Closing an energy window from both sides: 6 electrons in 6 orbitals of BeSi at 2.35 Å

BeSi, with its nuclei 2.35 Å apart along z. We keep 6 electrons in 6 localized ROHF/cc-pVTZ orbitals of the triplet, and freeze the other 12. Filled in the mean field: 1 = s(Si), 2 = σ(Be–Si). Half filled: 3 = πx(Be–Si), 4 = πy(Be–Si). Empty: 5 = σ*(Be–Si), 6 = pz(Be).

H = Σ h_pq E_pq + ½ Σ (pq|rs)(E_pq E_rs − δ_qr E_ps), where E_pq = a_p†a_q + b_p†b_q, and a and b annihilate up and down electrons. Our bounds are for this finite model, defined by these rounded integrals, with h_pq = h_qp, (pq|rs) = (qp|rs) = (rs|pq) and all others zero. Repulsion integrals under 2 were replaced by their mean field. All energies are in millihartree.
h11 = −1973, h22 = −1691, h33 = −1641, h44 = −1641, h55 = −1569, h66 = −1297, h12 = −176, h15 = 115, h16 = 82, h25 = 157, h26 = −187, h56 = 49
(11|11) = 404, (11|22) = 242, (11|33) = 334, (11|44) = 334, (11|55) = 351, (11|66) = 201, (22|22) = 355, (22|33) = 252, (22|44) = 252, (22|55) = 287, (22|66) = 338, (33|33) = 324, (33|44) = 291, (33|55) = 305, (33|66) = 213, (44|44) = 324, (44|55) = 305, (44|66) = 213, (55|55) = 351, (55|66) = 243, (66|66) = 388
(12|12) = 18, (13|13) = 63, (14|14) = 63, (15|15) = 65, (16|16) = 17, (23|23) = 19, (24|24) = 19, (25|25) = 54, (26|26) = 61, (34|34) = 17, (35|35) = 17, (36|36) = 6, (45|45) = 17, (46|46) = 6, (56|56) = 10
(11|12) = 13, (11|15) = 8, (11|16) = −47, (11|25) = −68, (11|26) = 37, (11|56) = 10, (22|12) = 26, (22|15) = −50, (22|16) = 16, (22|25) = 26, (22|26) = 38, (22|56) = 17, (33|12) = 23, (33|15) = −22, (33|16) = −28, (33|25) = −41, (33|26) = 39, (33|56) = 14, (44|12) = 23, (44|15) = −22, (44|16) = −28, (44|25) = −41, (44|26) = 39, (44|56) = 14, (55|12) = 24, (55|15) = −18, (55|16) = −26, (55|25) = −47, (55|26) = 43, (55|56) = 16, (66|12) = 8, (66|15) = −40, (66|16) = 31, (66|25) = 50, (66|26) = −10, (66|56) = 4
(12|15) = −28, (12|25) = −11, (12|26) = 19, (12|56) = 8, (13|23) = 14, (13|35) = −11, (13|36) = −8, (14|24) = 14, (14|45) = −11, (14|46) = −8, (15|16) = −9, (15|26) = −7, (15|56) = −11, (16|25) = 22, (16|26) = −8, (16|56) = −2, (23|35) = −7, (23|36) = 4, (24|45) = −7, (24|46) = 4, (25|26) = −12, (26|56) = 20

We want a narrow window on the energy E of the lowest triplet. Is the lower bound or the trial state more at fault? The variational 2-RDM (two-electron reduced density matrix) lower bound, or bootstrap, is a semidefinite program. Its unknowns are the one- and two-body moments (expectation values), and it minimizes ⟨H⟩ under conditions that the true state meets. The moments that it finds, the minimizer, need not be those of any state. They can be taken real, and averaged over spin rotations and the changes of orbitals' signs that leave H unchanged. For an open shell, averaging over rotations makes the program smaller but the bound weaker. We start with the sum rules ⟨N⟩ = 6, ⟨E_pq N⟩ = 6⟨E_pq⟩ and ⟨S²⟩ = 2, and with ⟨O†O⟩ ≥ 0 for every O that removes two electrons (the P condition), adds two (Q) or moves one (G). At each step we try further conditions, going on to larger ones, up to a limit, if none gains much. We shortlist them by their results, and from that list keep the cheapest that gains at least half as much as the best. We then try some larger trial states, and take the smallest that would gain more than that condition did. As if full CI were out of reach, we allow at most 160 coefficients.

For orbital 1, say, α1 = a1†a1, β1 = b1†b1, α1′ = 1 − α1, n1 = E11, q1 = n1 − 1, S1 is its spin, and z1 and s1 project on zero and single occupation. A configuration lists the number of electrons in each orbital. The upper bound comes from a cheap configuration-interaction (CI) trial state, here CI in the configurations 221100, 201102, 021120 and 111111, at −6480.561. Its main configurations, with their weights rounded down, are 221100 97.6%, 201102 1.2%, 021120 0.56%, 111111 0.53%. We start from the minimizer's likeliest configuration, and add others, now and later, in order of their gains in perturbation theory. Numbers are computed in floating point unless they are called proved. Proved bounds are rounded outwards. Unproved energies and gains can be off by 1 in their last digit, as we round them so that they add up. Working uses the printed numbers, an expectation value given without working uses the unrounded moments, and a 0 may be a small number rounded.

Step 1. P, Q and G give −6512.325, which leaves a gap of 31.764. We show a few of the moments, rounded, in units of 10⁻⁴. We mostly pick ones that differ a lot from the trial state's, or that a test below depends on.
moment | meaning | trial state | minimizer
n5 | electrons in σ*(Be–Si) | 167 | 1644
n6 | electrons in pz(Be) | 299 | 2262
q3 | excess electrons in πx(Be–Si) | 0 | −641
z1 | s(Si) empty | 57 | 238
q3q4 | excess electrons in πx(Be–Si) times excess electrons in πy(Be–Si) | 0 | −393
S1·S3 | spin correlation of s(Si) and πx(Be–Si) | 4 | 126
E65 | an electron from σ*(Be–Si) to pz(Be) | 0 | −1576
Against the trial state, the minimizer changes the terms of H that move no electrons by +88.62. Among the others, it saves most on moving an electron from σ*(Be–Si) to pz(Be) (−40.12), then an electron from σ(Be–Si) to σ*(Be–Si) (−16.62), then an electron from s(Si) to σ(Be–Si) (−13.71).

Erdahl's T1 condition is ⟨O†O + OO†⟩ ≥ 0 for any sum O of products of three annihilators. The three-body terms cancel. T2 is like T1, but for products of a creator followed by two annihilators. The negative eigenvalues of the whole T1 matrix, over spin orbitals, add up to −3951 in those units, with most weight on products of the orbitals 256 (17%), 156 (8%), 135 (7%) and 145 (7%). Those of T2 add up to −11383, led by 2†26 (5%), 1†26 (4%), 2†23 (3%) and 2†24 (3%).

To find the numbered tests, we scan thousands of simple inequalities at the minimizer, and pick a few that it breaks, favouring short ones with a large estimated gain.

(1) X = −q3 − q4, or 2 less the electrons in πx(Be–Si) and πy(Be–Si), takes integer values, so X² ≥ X.
⟨X⟩ = ⟨−q3 − q4⟩ = −(−641) − (−641) = 1282
⟨X²⟩ = ⟨2 − s3 − s4 + 2 q3q4⟩ = 20000 − 9351 − 9351 + 2(−393) = 512
⟨½X(X − 1)⟩ = ½(512) − ½(1282) = −385, which is impossible. The trial state gives 0.

(2) The spin of πx(Be–Si) can couple to s(Si) only while that holds one electron, and S1·S3 is −¾ in a singlet and ¼ in a triplet. So S1·S3 ≤ ¼ s1.
⟨¼ s1 − S1·S3⟩ = ¼(351) − 126 ≈ −38, which is impossible. The trial state gives 9.5. Mixing in 38/47.5 ≈ 80% of the trial state would repair it, so alone it can close at most that much of the gap.

T2′ extends T2 by letting each of its two squares add its own single annihilators, on any of the same orbitals, to O. Braces limit O to some orbitals. Three sets in braces give the orbitals for each of O's three factors. We can ask that a few orbitals have a positive reduced density matrix, with only the electron numbers and spins that the other orbitals can complete. Its higher moments are new unknowns, shared with any other condition on those orbitals.
A condition's cost is its number of Lagrange multipliers: one for an equation or inequality, and r(r + 1)/2 for each spin block with r rows, which makes 2034 for P, Q and G. Its least eigenvalue is that of its matrix at the current minimizer, in the moments' units, with a row for each distinct product of operators. Its gain is the rise in the bound when we add it and solve again. A density matrix has a row for each allowed state. Higher moments are chosen to make the least eigenvalue as large as possible, even where kept conditions share them.
To search for good orbitals for a type of condition, we estimate the gains of many choices, solve with up to three of the most promising, and list the best. Other candidates may just take the orbitals of a numbered test. In all we solve with 13 conditions, and list 7.
condition | cost | least eigenvalue | gain
(2) alone | 1 | – | 0.030
density matrix of {1,3} | 15 | −19 | 0.093
(1) for every choice of orbitals | 15 | – | 0.982
density matrix of {3,4} | 15 | −48 | 0.982
T1 on {2,5,6} | 37 | −89 | 0.813
T1 on {6}{1,2,5}{2,5,6} | 72 | −144 | 1.720
T2′ on {1,2} | 81 | 11 | 0.000
We keep (1) for every choice of orbitals, and the gap falls to 30.782.

We can also lower the upper bound. The trial state has 12 coefficients, one for each spin-adapted configuration, and we try some with more.
trial state | coefficients | fall in energy
the same CI with 201120 and 201111 added | 16 | 7.780
CI with at most two singly occupied orbitals | 90 | −0.231
CISD (up to two electrons moved from 221100) | 96 | 20.803
multireference CISD (up to two electrons moved from 221100 or 201102) | 138 | 21.246
We move to the same CI with 201120 and 201111 added, at −6488.341, and the gap falls to 23.002.

Step 2.
moment | meaning | trial state | minimizer
n5 | electrons in σ*(Be–Si) | 400 | 1499
n6 | electrons in pz(Be) | 540 | 2139
q3 | excess electrons in πx(Be–Si) | 0 | −439
S1·S4 | spin correlation of s(Si) and πy(Be–Si) | 3 | 139
E65 | an electron from σ*(Be–Si) to pz(Be) | −311 | −1450

The negative eigenvalues of T1 add up to −2969, led by 235 (9%), 245 (9%), 236 (8%) and 246 (8%). Those of T2 add up to −10828, led by 2†26 (5%), 2†23 (5%), 2†24 (5%) and 1†26 (4%).

(3) X = α3 + β3 + α4 + β4 − α1′ − 1 takes integer values, so X(X − 1) ≥ 0.
⟨½X(X − 1)⟩ = ⟨1 + 2 α1′ − α3 − β3 − α4 − β4 − α1′α3 − α1′β3 − α1′α4 − α1′β4 + α3β3 + α3α4 + β3α4 + α3β4 + β3β4 + α4β4⟩ = 10000 + 2(431) − 4781 − 4781 − 4781 − 4781 − 187 − 279 − 187 − 279 + 5 + 3038 + 1519 + 1519 + 3038 + 5 = −70, which is impossible. The trial state gives 0.

(4) The spin of πy(Be–Si) can couple to s(Si) only while that holds one electron. So S1·S4 ≤ ¼ s1.
⟨¼ s1 − S1·S4⟩ = ¼(387) − 139 ≈ −42, which is impossible. The trial state gives 12.9. So alone it can close at most 42/54.9 ≈ 77% of the gap.

Doublet or quartet limits O to that spin.
We solve with 13 conditions, and list 9.
condition | cost | least eigenvalue | gain
(3) alone | 1 | – | 0.153
(4) alone | 1 | – | 0.033
density matrix of {1,4} | 15 | −21 | 0.113
T1 on {6}{1,2,5}{2,5,6} | 72 | −57 | 0.795
T2′ on {1,2} | 81 | 9.1 | 0.000
density matrix of {1,3,4} | 103 | −5.3 | 0.448
T1 on {5,6}{1,5,6}{2,5,6} | 115 | −68 | 1.394
T1 on {1,2,5,6} | 220 | −93 | 2.633
quartet T2 on {1,2,5,6} | 300 | −95 | 2.240
We keep T1 on {5,6}{1,5,6}{2,5,6}, and the gap falls to 21.608.

trial state | coefficients | fall in energy
the same CI with 111102 and 111120 added | 22 | 3.909
the same CI with 111102, 111120, 121110, 021111, 211101, 211110, 121101 and 001122 added | 38 | 12.198
CI with a fixed number of electrons in each group of orbitals (2 in {1,5}, 2 in {2,6}, 2 in {3,4}) | 39 | −5.890
multireference CISD (up to two electrons moved from 221100 or 201102) | 138 | 13.466
We move to the same CI with 111102 and 111120 added, at −6492.250, and the gap falls to 17.699.

Step 3.
moment | meaning | trial state | minimizer
n6 | electrons in pz(Be) | 812 | 2013
q3 | excess electrons in πx(Be–Si) | 0 | −308
q4 | excess electrons in πy(Be–Si) | 0 | −308
S3·S6 | spin correlation of πx(Be–Si) and pz(Be) | −9 | −391
E65 | an electron from σ*(Be–Si) to pz(Be) | −549 | −1380
Against the trial state, the minimizer changes the terms of H that move no electrons by +53.73. Among the others, it saves most on moving an electron from σ*(Be–Si) to pz(Be) (−21.60), then an electron from σ(Be–Si) to σ*(Be–Si) (−14.32), then an electron from s(Si) to σ(Be–Si) (−7.86).

The negative eigenvalues of T1 add up to −2573, led by 135 (11%), 145 (11%), 235 (11%) and 245 (11%). Those of T2 add up to −8755, led by 2†23 (5%), 2†24 (5%), 2†26 (4%) and 5†35 (3%).

(5) This tests the amplitude for moving a pair from πx(Be–Si) to πy(Be–Si) with the T1 operators u = a1a3b3 and v = a1a4b4, writing (u,v) for ⟨u†v + vu†⟩.
(u,u) = ⟨α1α3β3 + α1′α3′β3′⟩ = ⟨α1′ − α1′α3 − α1′β3 + α3β3⟩ = 446 − 186 − 296 + 5 = −31, which is already impossible
(v,v) = ⟨α1α4β4 + α1′α4′β4′⟩ = ⟨α1′ − α1′α4 − α1′β4 + α4β4⟩ = 446 − 186 − 296 + 5 = −31, which is already impossible
(u,v) = ⟨a4†b4†b3a3⟩ = 5
For O = u − v, (O,O) = −31 + (−31) − 2(5) = −72, which is impossible. The trial state gives 0.

We solve with 8 conditions, and list 5.
condition | cost | least eigenvalue | gain
T1 on {1,3,4} | 37 | −36 | 0.180
T1 on {1,2,5,6} | 220 | −63 | 1.239
quartet T2 on {1,2,5,6} | 300 | −61 | 1.239
T1 on {1,6}{3,4}{2,3,5} | 308 | −172 | 1.203
T1 on {1,2,4,5,6} | 875 | −290 | 2.167
We keep T1 on {1,2,5,6}, and the gap falls to 16.460.

trial state | coefficients | fall in energy
the same CI with 021111 and 121110 added | 28 | 2.668
the same CI with 021111, 121110, 121101, 211101, 211110, 021102, 001122 and 101112 added | 42 | 9.487
CISD (up to two electrons moved from 221100) | 96 | 9.114
multireference CISD (up to two electrons moved from 221100 or 201102) | 138 | 9.557
We move to the same CI with 021111 and 121110 added, at −6494.918, and the gap falls to 13.792.

Step 4.
moment | meaning | trial state | minimizer
q3 | excess electrons in πx(Be–Si) | 0 | −255
q4 | excess electrons in πy(Be–Si) | 0 | −255
S3·S6 | spin correlation of πx(Be–Si) and pz(Be) | −10 | −425
S4·S6 | spin correlation of πy(Be–Si) and pz(Be) | −10 | −425
E65 | an electron from σ*(Be–Si) to pz(Be) | −620 | −1352

The negative eigenvalues of T1 add up to −2355, led by 236 (12%), 246 (12%), 235 (11%) and 245 (11%). Those of T2 add up to −7127, led by 2†23 (6%), 2†24 (6%), 2†26 (5%) and 2†13 (3%).

(6) This tests the amplitude for moving a pair from πx(Be–Si) to πy(Be–Si) with the T1 operators u = a1a3b3, v = a1a4b4 and w = a2a3b3.
(u,u) = ⟨α1α3β3 + α1′α3′β3′⟩ = ⟨α1′ − α1′α3 − α1′β3 + α3β3⟩ = 444 − 193 − 297 + 10 = −36, which is already impossible
(v,v) = ⟨α1α4β4 + α1′α4′β4′⟩ = ⟨α1′ − α1′α4 − α1′β4 + α4β4⟩ = 444 − 193 − 297 + 10 = −36, which is already impossible
(w,w) = ⟨α2α3β3 + α2′α3′β3′⟩ = ⟨α2′ − α2′α3 − α2′β3 + α3β3⟩ = 968 − 459 − 514 + 10 = 5
(u,v) = ⟨a4†b4†b3a3⟩ = 10
(u,w) = ⟨−a2†a1 + a2†a1α3 + a2†a1β3⟩ = −474 + 181 + 281 = −12
(v,w) = 0
For O = 11u − 10v + 2w, (O,O) = 121(−36) + 100(−36) + 4(5) − 220(10) + 44(−12) − 40(0) = −10664, which is impossible. The trial state gives 0.

Three-positivity is ⟨O†O⟩ ≥ 0 for every O with terms of degree one and three, with the three-body moments as new unknowns.
We solve with 14 conditions, and list 7.
condition | cost | least eigenvalue | gain
(6) with any coefficients | 6 | −47 | 0.115
T2 on {2,5,6} | 423 | −29 | 0.185
density matrix of {1,2,3,4} | 813 | −4.8 | 0.779
T1 on {1,2,4,5,6} | 875 | −272 | 0.928
T1 on {1,2,3,5,6} | 875 | −272 | 0.928
three-positivity on {2,5,6} | 1094 | −19 | 0.487
quartet T2 on {1,2,3,5,6} | 1275 | −105 | 1.420
We keep the density matrix of {1,2,3,4}, and the gap falls to 13.013.

trial state | coefficients | fall in energy
the same CI with 211101 and 121101 added | 34 | 2.899
the same CI with 211101, 121101, 021102 and 211110 added | 38 | 6.446
the same CI with 211101, 121101, 021102, 211110, 001122, 101112, 011112 and 101121 added | 48 | 6.889
CISD (up to two electrons moved from 221100) | 96 | 6.446
We move to the same CI with 211101 and 121101 added, at −6497.817, and the gap falls to 10.114.

Step 5.
moment | meaning | trial state | minimizer
n6 | electrons in pz(Be) | 1157 | 1967
s3 | πx(Be–Si) singly occupied | 10000 | 9679
s4 | πy(Be–Si) singly occupied | 10000 | 9679
E52 | an electron from σ(Be–Si) to σ*(Be–Si) | −204 | −610
E65 | an electron from σ*(Be–Si) to pz(Be) | −735 | −1322
Against the trial state, the minimizer changes the terms of H that move no electrons by +34.06. Among the others, it saves most on moving an electron from σ*(Be–Si) to pz(Be) (−15.40), then an electron from σ(Be–Si) to σ*(Be–Si) (−10.37), then an electron from s(Si) to pz(Be) (−5.30).

The negative eigenvalues of T1 add up to −1786, led by 235 (14%), 245 (14%), 236 (13%) and 246 (13%). Those of T2 add up to −6809, led by 2†23 (5%), 2†24 (5%), 2†26 (4%) and 1†26 (3%).

We solve with 11 conditions, and list 5.
condition | cost | least eigenvalue | gain
T2 on {2,5,6} | 423 | −23 | 0.159
T2′ on {2,5,6} | 606 | −23 | 0.179
T1 on {3,4}{1,2,4,5}{2,4,5,6} | 997 | −239 | 2.630
three-positivity on {2,5,6} | 1094 | −17 | 0.501
quartet T2 on {1,2,3,5,6} | 1275 | −72 | 1.187
We keep T1 on {3,4}{1,2,4,5}{2,4,5,6}, and the gap falls to 7.484.

trial state | coefficients | fall in energy
the same CI with 211110, 021102, 001122 and 101112 added | 42 | 3.920
the same CI with 211110, 021102, 001122, 101112, 101121, 011121 and 011112 added | 51 | 4.080
CISD (up to two electrons moved from 221100) | 96 | 3.547
multireference CISD (up to two electrons moved from 221100 or 201102) | 138 | 3.990
We move to the same CI with 211110, 021102, 001122 and 101112 added, at −6501.737, and the gap falls to 3.564.

Step 6.
moment | meaning | trial state | minimizer
q3 | excess electrons in πx(Be–Si) | 0 | −520
s3 | πx(Be–Si) singly occupied | 10000 | 9408
s4 | πy(Be–Si) singly occupied | 10000 | 9408
E52 | an electron from σ(Be–Si) to σ*(Be–Si) | −422 | −669
E65 | an electron from σ*(Be–Si) to pz(Be) | −1003 | −1508

The negative eigenvalues of T1 add up to −205, led by 156 (8%), 115 (8%), 135 (8%) and 145 (8%). Those of T2 add up to −2006, led by 2†23 (7%), 2†24 (7%), 1†15 (7%) and 2†26 (4%).

We solve with 13 conditions, and list 7.
condition | cost | least eigenvalue | gain
T1 on {1,3,5,6} | 220 | −4.6 | 0.000
T2′ on {1,2,5} | 606 | −18 | 0.074
density matrix of {1,2,5,6} | 813 | −1.5 | 2.340
quartet T2 on {1,2,3,5,6} | 1275 | −37 | 0.596
quartet T2 on {1,2,4,5,6} | 1275 | −37 | 0.596
all of T1 | 2695 | −26 | 0.669
quartet T2 | 4095 | −54 | 1.170
We keep the density matrix of {1,2,5,6}, and the gap falls to 1.224.

trial state | coefficients | fall in energy
the same CI with 011121 and 101121 added | 48 | 0.152
the same CI with 011121, 101121 and 011112 added | 51 | 0.160
multireference CISD (up to two electrons moved from 221100 or 201102) | 138 | 0.070
The condition gained more, so the trial state stays.

We stop here, at our limit of six steps.

These six additions cost 2973. Leaving out each addition in turn would lose 0.000, 0.000, 0.000, 0.034, 1.479 and 2.340. So T1 on {1,2,5,6}, for one, could now be dropped. For comparison, with the last trial state, P, Q and G would leave 2.923 with all of T1 at a cost of 2695, or 0.611 with all of T2′ at a cost of 30201.

For the member of the multiplet with Sz = S, which S₊ annihilates, instead of the average over rotations, P, Q and G alone would cost 5772 and leave an energy gap of 2.592.

For the conditions that we kept, the Lagrange multipliers write H as a constant plus terms with nonnegative expectation values (a sum-of-squares certificate, too long to print). Rounding them and the trial state, checking in exact arithmetic and rounding the result outwards proves −6502.961 ≤ E ≤ −6501.736.
Evaluating the certificate in the trial state shows where the remaining gap is, rounded so as to add up: 0.020 in P, 0.023 in Q, 0.431 in G, 0.578 in T1 on {3,4}{1,2,4,5}{2,4,5,6} and 0.172 in the density matrix of {1,2,5,6}. The other conditions have under 0.001 each. Full CI, which is affordable here, gives −6501.897, so 0.160 of the gap is the trial state's own error.